Two bosons in a lattice of four wells, in one dimension

Two bosons (ħ = m = 1) move in the continuum between hard walls at x = ±8, in the potential v(x) = 0.25 cos(πx/2). They have the softened dipolar repulsion w(r) = 2/(r² + 1)^(3/2). E is the lowest level, and E′ the second level.

Bounds, including those on one-particle levels and Onsager's cost, are rounded outwards (lower ones down, upper ones up). Gaps come from the printed numbers.

The lowest one-particle levels are:
orbital | free wavenumber | energy to first order in v | certified at least
1 | (1/16)π | 0.0193 + 0 | −0.0072
2 | (1/8)π | 0.0771 + 0 | 0.0445
3 | (3/16)π | 0.1735 + 0 | 0.1223
4 | (1/4)π | 0.3084 − 0.1250 | 0.1774
5 | (5/16)π | 0.4819 + 0 | 0.5201
Dropping w gives E ≥ −2 × 0.0072 = −0.0144.

Onsager: w is positive definite, so the two particles with countercharges 0.2 and 0.2 at −3.25 and 3.25 have energy ≥ 0, self-terms included. In place of their repulsion, v gains 0.2w(|x + 3.25|) + 0.2w(|x − 3.25|), at a cost of ½(2 + 0.2² + 0.2²)w(0) + 0.04w(6.5) ≤ 2.081. The new levels give E ≥ 2 × 0.097 − 2.081 = −1.887, worse than dropping w.

A preliminary trial state gives E ≤ 0.06. Bazley's inequality w ≥ P[P(w + c)⁻¹P]⁻¹P − c holds for any projection P and shift c > 0. If P keeps the orbital products with energy under the cutoff 0.06 + c, all others stay at or above 0.06, and a finite matrix gives the bound. For the orbitals (1,1) alone, ⟨w⟩ ≈ 0.371 would become 1/8.751 − 0.05 ≈ 0.064 at c = 0.05. The cutoff 0.11 keeps (1,1), (1,2) and (2,2), where 1/(w + 0.05) ≈ [[8.751, 0, −4.326], [0, 6.825, 0], [−4.326, 0, 11.463]]. From unrounded entries and orbital energies, H becomes [[0.076, 0, 0.053], [0, 0.134, 0], [0.053, 0, 0.146]], which gives 0.047. The final trial state's main configurations in the first eight orbitals have these uncertified weights.
orbitals | energy | in that matrix's lowest state | in the final trial state
(1,1) | −2 × 0.0072 = −0.0144 | 0.7762 | 0.5492
(2,2) | 2 × 0.0445 = 0.0890 | 0.2238 | 0.2964
(1,3) | −0.0072 + 0.1223 = 0.1151 | left out | 0.1426
(2,4) | 0.0445 + 0.1774 = 0.2219 | left out | 0.0045
(3,3) | 2 × 0.1223 = 0.2446 | left out | 0.0044
(4,4) | 2 × 0.1774 = 0.3548 | left out | 0.0011
(1,5) | −0.0072 + 0.5201 = 0.5129 | left out | 0.0007
all others | – | under 0.0005 | 0.0011

Rayleigh–Ritz gives upper bounds, and gaps are relative to w's effect, 0.0715.
c | cutoff | states | lower | upper | gap | time
0.05 | 0.11 | 3 | 0.047 | 0.140 | 130% | 20 ms
0.2 | 0.26 | 8 | 0.0552 | 0.0594 | 5.9% | 20 ms
1 | 1.06 | 21 | 0.05695 | 0.05720 | 0.35% | 20 ms
3 | 3.06 | 61 | 0.057036 | 0.057052 | 0.022% | 30 ms
At the fixed cutoff 1.06, c = 0.05 gives 0.056094, c = 0.5 gives 0.056820, c = 1 gives 0.056959 and c = 1.1 gives only the omitted states' 1.06 − 1.1 = −0.04. Altogether 0.057036 ≤ E ≤ 0.057052.

The same method encloses the other states.
state | bound without w | main orbitals and weight | lower | upper | minus E
second level | 0.0373 | (1,2), 42% | 0.138601 | 0.138618 | [0.081549, 0.081582]
third level | 0.0890 | (2,4), 34% | 0.1917765 | 0.1917772 | [0.1347245, 0.1347412]

Other repulsions give:
w | E | E′ − E
0.2/(r² + 1)^(3/2) | [0.01277, 0.01278] | [0.06252, 0.06254]
0.5/(r² + 1)^(3/2) | [0.03144, 0.03145] | [0.07237, 0.07239]
1/(r² + 1)^(3/2) | [0.04464, 0.04465] | [0.07839, 0.07841]
3/(r² + 1)^(3/2) | [0.06485, 0.06486] | [0.08252, 0.08254]